Forces and potentials from energy bounds for ¹A₁, ³A₁ and ³B₂ in BH₂⁵⁺ (equilateral triangle, R = 0.6 bohr)

Two electrons move in the continuum around fixed nuclei: B, H(1) and H(2) form an equilateral triangle of side R, where R = 0.6. In atomic units Ĥ = h₁ + h₂ + 1/r₁₂, with h = −∇²/2 − 5/r_B − 1/r_H(1) − 1/r_H(2). Energies omit the nuclear repulsion, 1/0.6 + 2·5/0.6 ≈ 18.333. The point group is C2v, with B at (0, 0, 0.15), H(1) at (0, 0.30, −0.37) and H(2) at (0, −0.30, −0.37). In each of the sectors ¹A₁ (totally symmetric), ³A₁ and ³B₂ (transforming like y), the levels are E₀ ≤ E₁ ≤ …, with each multiplet counted once. What does an enclosure of E₀ prove about the exact state?

Bounds are rounded outwards (lower ones and ρ down, upper ones up), and the factor 2λ + 2c − s is rounded up. Relative widths come from the printed numbers.

Certified lower bounds on the levels of h include −15.878 (1a₁), −6.536 (2a₁), −5.655 (1b₂), −4.795 (3a₁), −2.831 (4a₁), −2.814 (2b₂) and −2.570 (3b₂). Their sums bound the levels of Ĥ, as the repulsion is positive. Bazley's projection, 1/r₁₂ ≥ (Q r₁₂ Q)⁻¹ with Q spanned by the pairs of 43 orbitals, restores part of it:

sector | some low configurations without repulsion | Bazley's E₀ ≥ | Bazley's E₁ ≥
¹A₁ | (1a₁)² −31.756, 1a₁ 2a₁ −22.414, 1a₁ 3a₁ −20.673 | −28.963 | −20.853
³A₁ | 1a₁ 2a₁ −22.414, 1a₁ 3a₁ −20.673, 1a₁ 4a₁ −18.709 | −21.125 | −19.632
³B₂ | 1a₁ 1b₂ −21.533, 1a₁ 2b₂ −18.692, 1a₁ 3b₂ −18.448 | −20.276 | −17.957

A normalized ψ of K correlated Gaussians has λ = ⟨Ĥ⟩ and r = (Ĥ − λ)ψ. Even with half its kinetic energy, h is certified to stay above −29. So with T the electrons' kinetic energy and any s > 0, Ĥ + c ≥ (T + s)/2 for c = 58 + s/2. Given ρ ≤ E₁ and μ ≥ ⟨r|(Ĥ + c)⁻¹|r⟩, the weighted Temple inequality bounds λ − E₀ by ε = μ(ρ + c)/(ρ − λ). Where Bazley's bound on E₀ is closer, ε is the distance to that. The part χ of ψ orthogonal to the exact state lies above ρ and has ⟨χ|Ĥ − E₀|χ⟩ ≤ ε, so ‖χ‖² ≤ b = ε/(ρ − λ) and ⟨χ|T|χ⟩ ≤ τ = 2ε + (2λ + 2c − s)b. By hydrogen's inequality ⟨χ|1/r|χ⟩ ≤ ‖χ‖‖∇χ‖, its 1/r₁₂ is at most √(bτ), and its Σ1/r over both electrons twice that. For an operator A ≥ 0, √⟨A⟩ obeys the triangle inequality, so the exact mean lies between the two values (√⟨ψ|A|ψ⟩ ± √⟨χ|A|χ⟩)², once the larger is divided by 1 − b. Each step is rounded outwards, with μ covering the rounding of λ, and each ± has one more unit in its last digit for the rounding of the root before it.

¹A₁ has ρ = −20.853, s = 20 and c = 68. Some smaller bases give:

K | λ | μ | ε | b | τ | √(T in ψ) ± √τ | exact T
16 | −28.7735 | 0.00933 | 0.0556 | 0.00702 | 0.522 | 4.713 ± 0.724 | [15, 30]
32 | −28.77725 | 0.000900 | 0.00536 | 0.000677 | 0.0503 | 4.713 ± 0.226 | [20.1, 24.5]
64 | −28.777577 | 6.77×10⁻⁵ | 0.000403 | 5.09×10⁻⁵ | 0.00379 | 4.7125 ± 0.0617 | [21.6, 22.8]

At K = 128 (24 s), λ = −28.7776002 and μ = 5.51×10⁻⁶. Rounding up, ε = 0.0000328, b = 0.0000328/7.9246002 = 4.14×10⁻⁶, τ = 2·0.0000328 + 58.45·4.14×10⁻⁶ = 0.000308 and √(bτ) = 3.58×10⁻⁵.

A | mean in ψ | its root ± √(bound in χ) | exact mean | relative width
T | 22.20799 | 4.7125 ± 0.0177 | [22.04, 22.38] | 1.5%
1/r₁₂ | 2.827908 | 1.68164 ± 0.00600 | [2.807, 2.849] | 1.5%
Σ1/r_B | 9.372791 | 3.06150 ± 0.00848 | [9.32, 9.43] | 1.2%
Σ1/r_H(1) | 3.474774 | 1.86407 ± 0.00848 | [3.443, 3.507] | 1.8%

³A₁ has ρ = −19.632, s = 20 and c = 68. Some smaller bases give:

K | λ | μ | ε | b | τ | √(T in ψ) ± √τ | exact T
32 | −21.107 | 0.00452 | 0.018 | 0.0123 | 0.944 | 4.196 ± 0.973 | [10, 28]
64 | −21.1090 | 0.000457 | 0.0150 | 0.0102 | 0.783 | 4.196 ± 0.886 | [10, 27]
128 | −21.10921 | 4.97×10⁻⁵ | 0.00163 | 0.00111 | 0.0852 | 4.196 ± 0.293 | [15.2, 20.2]

At K = 256 (90 s), λ = −21.109230 and μ = 9.10×10⁻⁶. Rounding up, ε = 0.000298, b = 0.000298/1.477230 = 0.000202, τ = 2·0.000298 + 73.79·0.000202 = 0.0156 and √(bτ) = 0.00178.

A | mean in ψ | its root ± √(bound in χ) | exact mean | relative width
T | 17.6023 | 4.196 ± 0.126 | [16.5, 18.7] | 12%
1/r₁₂ | 1.25731 | 1.1213 ± 0.0423 | [1.16, 1.36] | 16%
Σ1/r_B | 6.55778 | 2.5608 ± 0.0598 | [6.25, 6.87] | 9.5%
Σ1/r_H(1) | 3.58997 | 1.8947 ± 0.0598 | [3.36, 3.83] | 13%

³B₂ has ρ = −17.957, s = 20 and c = 68. Some smaller bases give:

K | λ | μ | ε | b | τ | √(T in ψ) ± √τ | exact T
32 | −20.2602 | 0.00235 | 0.0158 | 0.00687 | 0.551 | 4.033 ± 0.744 | [10, 23]
64 | −20.26123 | 0.000304 | 0.00661 | 0.00287 | 0.230 | 4.033 ± 0.481 | [12.6, 20.5]
128 | −20.26133 | 4.78×10⁻⁵ | 0.00104 | 0.000452 | 0.0362 | 4.033 ± 0.192 | [14.7, 17.9]

At K = 256 (79 s), λ = −20.261352 and μ = 1.09×10⁻⁵. Rounding up, ε = 0.000237, b = 0.000237/2.304352 = 0.000103, τ = 2·0.000237 + 75.48·0.000103 = 0.00825 and √(bτ) = 0.000922.

A | mean in ψ | its root ± √(bound in χ) | exact mean | relative width
T | 16.26416 | 4.0329 ± 0.0910 | [15.5, 17.1] | 9.8%
1/r₁₂ | 1.21797 | 1.1036 ± 0.0305 | [1.15, 1.29] | 11%
Σ1/r_B | 6.31043 | 2.5121 ± 0.0431 | [6.09, 6.53] | 7.0%
Σ1/r_H(1) | 3.09566 | 1.7594 ± 0.0431 | [2.94, 3.25] | 10%

The total energy E is E₀ ∈ [λ − ε, λ] plus the centres' own [18.3333, 18.3334]. The virial theorem gives the force on a uniform stretch, −R dE/dR = E + ⟨T⟩:

state | E | E + ⟨T⟩ | dE/dR | the frame tends to
¹A₁ | [−10.4444, −10.4442] | [11.5956, 11.9358] | [−19.90, −19.32] | expand
³A₁ | [−2.7763, −2.7758] | [13.7237, 15.9242] | [−26.6, −22.8] | expand
³B₂ | [−1.9283, −1.9279] | [13.5717, 15.1721] | [−25.3, −22.6] | expand

The exact means are ordered (with overlapping ones in braces) as follows.
T: {³B₂, ³A₁} < ¹A₁
1/r₁₂: {³B₂, ³A₁} < ¹A₁
Σ1/r_B: {³B₂, ³A₁} < ¹A₁
Σ1/r_H(1): ³B₂ < {³A₁, ¹A₁}